Moment hierarchy for the transverse-field Ising ferromagnet on the frustrated bilayer breathing kagome lattice, J = (−0.4, −1, −0.8, −0.3, −1), h = 3.5

Spins 1/2 with Pauli matrices X, Y, Z sit on the infinite frustrated bilayer breathing kagome lattice. Its 2D cell has six sites (A1 to A6), and A4(0,−1) is A4 shifted by (0,−1) cells. Each cell's 27 bonds form five symmetry classes:
class 1, J₁ = −0.4: A1–A4, A1–A5, A2–A3, A2–A6, A3–A6, A4–A5 (in a layer, making triangles)
class 2, J₂ = −1: A1–A4(0,−1), A1–A5(1,−1), A2–A3(0,−1), A2–A6(1,−1), A3–A6(1,0), A4–A5(1,0) (in a layer, making triangles)
class 3, J₃ = −0.8: A1–A2, A3–A4, A5–A6 (rungs, making dimers)
class 4, J₄ = −0.3: A1–A3, A1–A6, A2–A4, A2–A5, A3–A5, A4–A6 (diagonals between the layers, making hexagons)
class 5, J₅ = −1: A1–A3(0,−1), A1–A6(1,−1), A2–A4(0,−1), A2–A5(1,−1), A3–A5(1,0), A4–A6(1,0) (diagonals between the layers, making hexagons)
H = Σ J ZᵢZⱼ − h Σ Xᵢ counts each bond once, with h = 3.5. Bound the ground-state energy per site, e.

Bounds and proved ranges are rounded outwards (lower ends down, upper ends up). Gaps and percentages come from the printed numbers.

Let z₁, z₂, z₃, z₄, z₅ be the means of ⟨ZZ⟩ over each class and x that of ⟨X⟩ over the sites. Then e = −0.4 z₁ − z₂ − 0.4 z₃ − 0.3 z₄ − z₅ − 3.5 x. A site's X term anticommutes with its half of its bonds, of norm 3.1. Their squares add, so e ≥ −√(3.5² + 3.1²) ≥ −4.6755.

Any state bounds e from above. These repeat a unit along the given cell vectors, perhaps with commuting or disjoint gates on top, so that interval arithmetic can evaluate them on the infinite lattice.
optimized unit | repeated by | e ≤
six unentangled spins | (1,0) (0,1) | −4.0879
six spins with 27 commuting gates exp(−iθSᶻSᶻ), one a bond, in local axes | (1,0) (0,1) | −4.1020
one 12-site cluster | (1,0) (1,−2) | −4.1025
one 12-site cluster joined by four 3-site gates | (1,0) (1,−2) | −4.1033

The matrix ⟨P†Q⟩ over any list of operators is positive semidefinite in every state. A ground state averaged over symmetries keeps its energy, so entries can be equated under translations and 12 point operations, and many vanish or coincide by spin symmetries and time reversal. Optimizing over the remaining entries, or moments, is a semidefinite program, whose dual certificate is verified in interval arithmetic. The list is centred on A1, with 1 included, and reach is the sum of an operator's sites' distances from the centre, in bonds. For example, with A1, A4, A4(0,−1), A2 as sites 0 to 3, the matrix's real part includes
P \ Q | Z₀ | Z₁ | Z₂ | Z₃ | iY₀
Z₀ | 1 | z₁ | z₂ | z₃ | x
Z₁ | z₁ | 1 | ⟨Z₁Z₂⟩ | z₄ | 0
Z₂ | z₂ | ⟨Z₁Z₂⟩ | 1 | z₅ | 0
Z₃ | z₃ | z₄ | z₅ | 1 | 0
iY₀ | x | 0 | 0 | 0 | 1

rung | operators added (how many) | moments | e ≥ | relative gap to −4.1033 | seconds
1 | X, Y, Z to reach 1 (30); H's own bond strings to reach 1 (9) | 56 | −4.1927 | 2.2% | <0.1
2 | X, Y, Z to reach 2 (78); H's own bond strings to reach 4 (85) | 561 | −4.1605 | 1.4% | 0.4
3 | other Pauli strings on bonds to reach 1 (72) | 1327 | −4.1264 | 0.56% | 2
4 | X, Y, Z to reach 4 (270); H's own bond strings to reach 5 (149); other Pauli strings on bonds to reach 2 (232) | 4444 | −4.1126 | 0.23% | 38

Starting from rung 3's −4.1264, each group of operators is either dropped or extended by one shell, and the extensions' gains were used to choose rung 4:
operators | e ≥ if dropped | next reach (how many) | moments | e ≥ if extended
X, Y, Z | −4.1359 | 3 (162) | 1914 | −4.1219
H's own bond strings | −4.1324 | 5 (149) | 2027 | −4.1246
other Pauli strings on bonds | −4.1605 | 2 (232) | 2261 | −4.1168
Dropping other Pauli strings on bonds costs most, 0.0341 or 148% of that rung's gap. Of the extensions that were run, that of other Pauli strings on bonds gains most, 0.0096 or 42% of that rung's gap.

Rung 4 raises the −4.6755 found by hand to −4.1126, with a separate certificate that isn't printed. So −4.1126 ≤ e ≤ −4.1033, which is 0.0154 to 0.0247 below the unentangled state's −4.0879. Quantum Monte Carlo on 864 sites at temperature 1/10 gives an uncertified −4.1027 ± 0.0011, which is 0.0006 above the upper bound, but within its error of it. Minimizing and maximizing a mean under rung 3 and e ≤ −4.1033 bounds it too.
symmetry-averaged mean | rung 4, uncertified | best trial state | proved range
z₁ | 0.642 | 0.654 | 0.502 to 0.745
z₂ | 0.660 | 0.667 | 0.539 to 0.749
z₃ | 0.658 | 0.665 | not run
z₄ | 0.641 | 0.650 | not run
z₅ | 0.660 | 0.667 | not run
x | 0.595 | 0.585 | 0.511 to 0.698
ZZ on A1–A4(−1,0) (2 steps) | 0.637 | not run | 0.489 to 0.744
ZZ on A1–A1(0,1) (2 steps) | 0.637 | not run | 0.489 to 0.744
ZZ on A1–A1(1,0) (3 steps) | 0.634 | not run | 0.460 to 0.751
ZZ on A1–A2(1,0) (3 steps) | 0.634 | not run | not run
ZZ on A1–A1(1,1) (4 steps) | 0.630 | not run | not run

At other values of h, rung 3 and a state with commuting gates, its repeating unit and angles chosen afresh for each row, give these bounds, beside some of the rung's uncertified means:
h | e ≥ | e ≤ | relative gap | x | ZZ on A1–A4(−1,0)
0.5 | −3.1202 | −3.1201 | 0.0032% | 0.08 | 0.99
1.5 | −3.2827 | −3.2818 | 0.027% | 0.25 | 0.94
2.5 | −3.6141 | −3.6074 | 0.19% | 0.42 | 0.82
4.5 | −4.8246 | −4.7777 | 0.98% | 0.79 | 0.35
5.5 | −5.6937 | −5.6737 | 0.35% | 0.93 | 0.10
7.5 | −7.6167 | −7.6136 | 0.041% | 0.98 | 0.02